Exactly solvable pieces for the spin-1/2 Heisenberg model on the stacked prismatic pentagonal lattice, J = (1, 1, 1, 1, 1)

Spins 1/2 sit on the infinite stacked prismatic pentagonal lattice (identical layers directly above each other). Its 3D cell has three sites (A, B1, B2), and B2(−1,0,0) is B2 shifted by (−1,0,0) cells. Each cell's eight bonds form five symmetry classes:
class 1, J₁ = 1: B1–B2, B1–B2(−1,0,0) (in a layer, making chains)
class 2, J₂ = 1: A–B1, A–B2(0,−1,0) (in a layer, making three-site paths)
class 3, J₃ = 1: A–A(1,0,0) (in a layer, making chains)
class 4, J₄ = 1: B1–B1(0,0,1), B2–B2(0,0,1) (between layers, making chains)
class 5, J₅ = 1: A–A(0,0,1) (between layers, making chains)
H = Σ J Sᵢ·Sⱼ counts each bond once, with ħ = 1. Bound the ground-state energy per site, e.

Decimal bounds are rounded outwards (lower ones down, upper ones up). Gaps and percentages come from the printed numbers.

Let cₖ be the mean of ⟨S·S⟩ over class k. The classes have 2/3, 2/3, 1/3, 2/3 and 1/3 bonds per site, so e = (2/3)c₁ + (2/3)c₂ + (1/3)c₃ + (2/3)c₄ + (1/3)c₅. An operator inequality on a small piece, averaged over its symmetry copies, constrains c₁, c₂, c₃, c₄ and c₅ in any state. Minimizing e under such constraints gives a lower bound. A piece's sites are numbered as listed, and a sum of spins shares its letter with its quantum number.

Single bonds allow −3/4 ≤ c₁, c₂, c₃, c₄, c₅ ≤ 1/4, so e ≥ −2, with the optimum c = (−3/4, −3/4, −3/4, −3/4, −3/4).

Stars.
(a) On the five-arm star {B1, A, B2, B1(0,0,1), B1(0,0,−1), B2(−1,0,0)}, K = S₂+…+S₆ and T = S₁+K give S₁·K = (1/2)T(T+1) − (1/2)K(K+1) − 3/8, with minimum −7/4 at (K, T) = (5/2, 2) (next −5/4 at (3/2, 1), then −3/4 at (1/2, 0)). Its bonds 1–3, 1–6 (class 1), 1–2 (class 2) and 1–4, 1–5 (class 4) give 2c₁ + c₂ + 2c₄ ≥ −7/4, which the last optimum's −15/4 violates.
(b) On the six-arm star {A, B1, A(1,0,0), A(−1,0,0), A(0,0,1), A(0,0,−1), B2(0,−1,0)}, K = S₂+…+S₇ and T = S₁+K give S₁·K = (1/2)T(T+1) − (1/2)K(K+1) − 3/8, with minimum −2 at (K, T) = (3, 5/2) (next −3/2 at (2, 3/2), then −1 at (1, 1/2)). Its bonds 1–2, 1–7 (class 2), 1–3, 1–4 (class 3) and 1–5, 1–6 (class 5) give 2c₂ + 2c₃ + 2c₅ ≥ −2, which the last optimum's −9/2 violates.
By (a) and (b), e = (1/3)(2c₁ + c₂ + 2c₄) + (1/6)(2c₂ + 2c₃ + 2c₅) ≥ −7/12 − 1/3 = −11/12, now at c = (−1/2, −1/4, −1/4, −1/4, −1/2).

Complete multipartite pieces.
(c) On the square {A, B1(0,0,1), B1, A(0,0,1)} (opposite corners first), K = S₁+S₂, L = S₃+S₄ and T = K+L give K·L = (1/2)T(T+1) − (1/2)L(L+1) − (1/2)K(K+1), with minimum −2 at (K, L, T) = (1, 1, 0) (next −1 at (1, 1, 1)). Its bonds 1–3, 2–4 (class 2), 2–3 (class 4) and 1–4 (class 5) give 2c₂ + c₄ + c₅ ≥ −2, which the last optimum's −5/4 satisfies.
They gain nothing, as c = (−1/2, −1/4, −1/4, −1/4, −1/2) still satisfies all 3 inequalities kept for these pieces. The others are 2c₃ + 2c₅ ≥ −2, from equal weights on the square {A, A(1,0,1), A(1,0,0), A(0,0,1)} (opposite corners first); and 2c₁ + 2c₄ ≥ −2, from equal weights on the square {B1, B2(0,0,1), B2, B1(0,0,1)} (opposite corners first).

Trial states give upper bounds.
Point the spins in a plane, with A at 0°, B1 at 180°, B2 at 60°, and turn them by 120°, 240° and 180° per cell along the three axes. Then c₁ = (1/4)cos 120°, c₂ = (1/4)cos 180°, c₃ = (1/4)cos 120°, c₄ = (1/4)cos 180° and c₅ = (1/4)cos 180°, so e ≤ −13/24 < −0.5416.
Put B1 down and A and B2 up, reversing with each step along the second or third axis. Then 2 of 2, 2 of 2, 0 of 1, 2 of 2 and 1 of 1 bonds are antiparallel, so c = (−1/4, −1/4, 1/4, −1/4, −1/4) and e ≤ −1/2 = −0.5.
On each antiparallel bond, with i up and j down, now apply exp(−2iθ SˣᵢSʸⱼ), and write s = sin θ, u = cos θ. These gates commute, and a partner of spin S shortens a site's mean spin by u^(2S). Summing 2S over a site's partners gives m = 4 (A) and 5 (B1, B2). With g = uᵐ⁻¹, a gated bond's ⟨S·S⟩ is multiplied by gᵢgⱼ + s(gᵢ + gⱼ), and any other's by u^(2S) for each partner that its ends don't share:
  c₁ = −(1/4)u⁸ − (1/2)su⁴
  c₂ = −(1/4)u⁷ − (1/4)su³ − (1/4)su⁴
  c₃ = (1/4)u⁸
  c₄ = −(1/4)u⁸ − (1/2)su⁴
  c₅ = −(1/4)u⁶ − (1/2)su³
At s = 0.25, c ≈ (−0.3030, −0.3111, 0.1931, −0.3030, −0.3195) and e ≤ −0.6535.
Or isolate the bond {A, A(0,0,1)} and the square {B1, B2(0,0,1), B2, B1(0,0,1)}, repeated by (1,0,0), (0,1,0) and (0,0,2). Rotation-averaged ground states make all other bonds vanish. On {B1, B2(0,0,1), B2, B1(0,0,1)}, the levels are those of (c). So e ≤ (−3/4 − 2)/6 = −11/24 < −0.4583.

Each row keeps the pieces above it, except in the last column. Gaps run from the exact fractions above to the −0.6535 of the gated state, relative to its magnitude.
pieces added | inequalities kept for these pieces (the strongest for each left side) | e ≥ | gap | e ≥ from these and single bonds
single bonds | 10 | −2.0000 | 206% | −2.0000
stars | 29 | −0.9167 | 40% | −0.9167
complete multipartite pieces | 3 | −0.9167 | 40% | −1.5000
The last column also rests on:
  for complete multipartite pieces, e = (1/3)c₁ + (1/3)c₃ + (1/3)(2c₂ + c₄ + c₅) + (1/6)(2c₁ + 2c₄) ≥ −1/4 − 1/4 − 2/3 − 1/3 = −3/2
Of the inequalities kept in all rows together, 27 aren't printed above, as no bound in the table needs them.

So −0.9167 ≤ e ≤ −0.6535. The gated state leaves slack 0.2269 in (a) and 1.1250 in (b). Multiplied by 1/3 and 1/6, that is 29% and 71% of the gap of 0.2632.

Varying J₃ alone also uses:
  2c₂ + 2c₃ ≥ −3/2, from equal weights on the four-arm star {A, B1, A(1,0,0), A(−1,0,0), B2(0,−1,0)}
  2c₂ + 2c₅ ≥ −3/2, from equal weights on the four-arm star {A, B1, A(0,0,1), A(0,0,−1), B2(0,−1,0)}
  2c₃ + 2c₅ ≥ −3/2, from equal weights on the four-arm star {A, A(1,0,0), A(−1,0,0), A(0,0,1), A(0,0,−1)}
The bound is then a broken line:
J₃ | optimal c | e ≥
0 to 1 | (−3/8, −1/2, −1/4, −1/4, −1/4) | −5/6 − (1/12)J₃
1 to 2 | (−1/2, −1/4, −1/2, −1/4, −1/4) | −3/4 − (1/6)J₃